A sum of squares for seven Pauli strings on four qubits

Each site has a spin ½ with Pauli matrices X, Y, Z, and a string is a product of these. Enclose the lowest eigenvalue E₀ of
  (a) H = X₁ − Z₂ − X₃ + X₁X₂ + Y₂Z₄ + Z₁X₂Z₄ − Y₁X₂Z₄
  (b) H = 3X₁ + 2Z₂ − X₃ + 3X₁X₂ − Y₂Z₄ − Z₁X₂Z₄ − 2Y₁X₂Z₄
  (c) H = 3X₁ − 2Z₂ − 2X₃ − X₁X₂ + 3Y₂Z₄ + Z₁X₂Z₄ − Y₁X₂Z₄

Bounds are rounded outwards (lower ones down, upper ones up). Unless stated otherwise, percentages come from the rounded numbers as printed.

(a) Giving each term its own lowest eigenvalue, E₀ ≥ −7. The aim is to write the energy as a constant plus squares A†A, whose means cannot be negative. In A†A, two strings with real coefficients leave a cross term only if they commute, and a relative factor i reverses that. Take
  A₁ = 4Z₂ + 4Y₂Z₄ − 2iZ₁ + 2iY₁ + 2iX₁Y₂ − 5iX₂Z₄ − 2iX₁Z₂Z₄ + Z₁X₂ + Y₁X₂
    A₁†A₁ = 75 + 40X₁X₂ + 40Y₂Z₄ − 40Z₂ + 20Z₁X₂Z₄ − 20Y₁X₂Z₄
  A₂ = 5 + 4X₁ + 2Z₁X₂Z₄ − 2Y₁X₂Z₄
    A₂² = 49 + 40X₁ + 20Z₁X₂Z₄ − 20Y₁X₂Z₄
Let W = A₁†A₁ + A₂², and compare it with the energy term by term:
operator | coefficient in W | in 40H
X₁ | 40 | 40
Z₂ | −40 | −40
X₃ | 0 | −40
X₁X₂ | 40 | 40
Y₂Z₄ | 40 | 40
Z₁X₂Z₄ | 20 + 20 = 40 | 40
Y₁X₂Z₄ | −20 − 20 = −40 | −40
1 | 75 + 49 = 124 | 0
So 40H = W − 124 − 40X₃. As ⟨W⟩ ≥ 0 and no string's mean exceeds 1 in size, E₀ ≥ (−124 − 40)/40 = −41/10 = −4.1.

For an upper bound, take these blocks side by side (unnormalized, with Z = 1 on ↑):
  4|↑↑↑⟩ + (1 − i)|↑↓↑⟩ + (−4 + i)|↓↑↑⟩ + (−2 + 2i)|↓↓↑⟩ on sites 1, 2 and 4, with ⟨X₁⟩ = −40/43, ⟨Z₂⟩ = 23/43, ⟨X₁X₂⟩ = −26/43, ⟨Y₂Z₄⟩ = −20/43, ⟨Y₁X₂Z₄⟩ = 10/43, ⟨Z₁X₂Z₄⟩ = −12/43
  |↑⟩ + |↓⟩ on site 3, with ⟨X₃⟩ = 1
A term's mean is the product of its parts' means in the blocks. This gives ⟨H⟩ = −40/43 − 23/43 − 1 − 26/43 − 20/43 − 12/43 − 10/43 = −174/43 ≤ −4.0465.

Hence −4.1 ≤ E₀ ≤ −4.0465, a gap of 1.3% of the trial energy's depth below the spectrum's mean (at 0). Numerically (uncertified) E₀ ≈ −4.0764, so the upper bound has 56% of the slack. Of the unrounded lower bound's slack in the ground state, in shares rounded to add up, the squares in turn hold 50%, 50%, and the leftover terms 0%.

(b) Term by term, E₀ ≥ −13. Take
  A₁ = 3X₁X₂ + 3X₂ − iZ₁Z₄
    A₁†A₁ = 19 + 18X₁ − 6Y₁X₂Z₄
  A₂ = 2 + 4Z₂ + 3iX₁Y₂ + iX₂Z₄ − iZ₁Y₂Z₄ − iY₁Y₂Z₄
    A₂†A₂ = 32 + 16Z₂ + 24X₁X₂ − 8Y₂Z₄ − 8Z₁X₂Z₄ − 8Y₁X₂Z₄
Let W = 4A₁†A₁ + 3A₂†A₂:
operator | in W | in 24H
X₁ | 4·18 = 72 | 72
Z₂ | 3·16 = 48 | 48
X₃ | 0 | −24
X₁X₂ | 3·24 = 72 | 72
Y₂Z₄ | 3·(−8) = −24 | −24
Z₁X₂Z₄ | 3·(−8) = −24 | −24
Y₁X₂Z₄ | 4·(−6) + 3·(−8) = −48 | −48
1 | 4·19 + 3·32 = 172 | 0
So 24H = W − 172 − 24X₃. Thus E₀ ≥ (−172 − 24)/24 = −49/6 ≥ −8.1667.

For an upper bound, take these blocks side by side:
  3|↑↑⟩ + (7 − i)|↑↓⟩ + (−4 − 2i)|↓↑⟩ − 7|↓↓⟩ on sites 1 and 2, with ⟨X₁⟩ = −61/64, ⟨Y₂⟩ = −17/64, ⟨Z₂⟩ = −35/64, ⟨X₁X₂⟩ = −47/64, ⟨Y₁X₂⟩ = −9/32, ⟨Z₁X₂⟩ = −7/64
  |↑⟩ + |↓⟩ on site 3, with ⟨X₃⟩ = 1
  |↓⟩ on site 4, with ⟨Z₄⟩ = −1
This gives ⟨H⟩ = 3·(−61/64) + 2·(−35/64) − 1 + 3·(−47/64) − (−17/64)·(−1) − (−7/64)·(−1) − 2·(−9/32)·(−1) = −259/32 ≤ −8.0937.

Hence −8.1667 ≤ E₀ ≤ −8.0937, a gap of 0.90% of the trial energy's depth below the spectrum's mean (at 0). Numerically E₀ ≈ −8.1028, so the lower bound has 88% of the slack. The squares hold 59%, 41%, and the leftover terms 0%.

(c) Term by term, E₀ ≥ −13. Take
  A₁ = 2Y₂ + 2iX₁Y₂ + 6iZ₁Z₄ − 12iZ₁Z₂Z₄ − 3iY₁Y₂Z₄ − 9Z₁X₂
    A₁†A₁ = 278 + 48Z₁X₂Z₄ − 48Y₁X₂Z₄ − 144Z₂ − 72X₁X₂ + 216Y₂Z₄
  A₂ = 6 + 6X₁ − iZ₁X₂Z₄ − iY₁X₂Z₄
    A₂†A₂ = 74 + 72X₁ + 12Z₁X₂Z₄ − 12Y₁X₂Z₄
Let W = A₁†A₁ + 2A₂†A₂:
operator | in W | in 72H
X₁ | 2·72 = 144 | 216
Z₂ | −144 | −144
X₃ | 0 | −144
X₁X₂ | −72 | −72
Y₂Z₄ | 216 | 216
Z₁X₂Z₄ | 48 + 2·12 = 72 | 72
Y₁X₂Z₄ | −48 + 2·(−12) = −72 | −72
1 | 278 + 2·74 = 426 | 0
So 72H = W − 426 + 72X₁ − 144X₃. Thus E₀ ≥ (−426 − 72 − 144)/72 = −107/12 ≥ −8.9167.

For an upper bound, take these blocks side by side:
  7|↑↑↑⟩ + (−1 + 2i)|↑↑↓⟩ + (−2 − 3i)|↑↓↑⟩ + (−1 − i)|↑↓↓⟩ − 6|↓↑↑⟩ + (1 − 2i)|↓↑↓⟩ + (1 + 4i)|↓↓↑⟩ + (1 + i)|↓↓↓⟩ on sites 1, 2 and 4, with ⟨X₁⟩ = −42/43, ⟨Z₂⟩ = 61/129, ⟨X₁X₂⟩ = 14/43, ⟨Y₂Z₄⟩ = −34/43, ⟨Y₁X₂Z₄⟩ = 20/129, ⟨Z₁X₂Z₄⟩ = −16/129
  |↑⟩ + |↓⟩ on site 3, with ⟨X₃⟩ = 1
This gives ⟨H⟩ = 3·(−42/43) − 2·(61/129) − 2 − 14/43 + 3·(−34/43) − 16/129 − 20/129 = −1142/129 ≤ −8.8527.

Hence −8.9167 ≤ E₀ ≤ −8.8527, a gap of 0.72% of the trial energy's depth below the spectrum's mean (at 0). Numerically E₀ ≈ −8.8884, so the upper bound has 56% of the slack. The squares hold 20%, 5%, and the leftover terms 75%.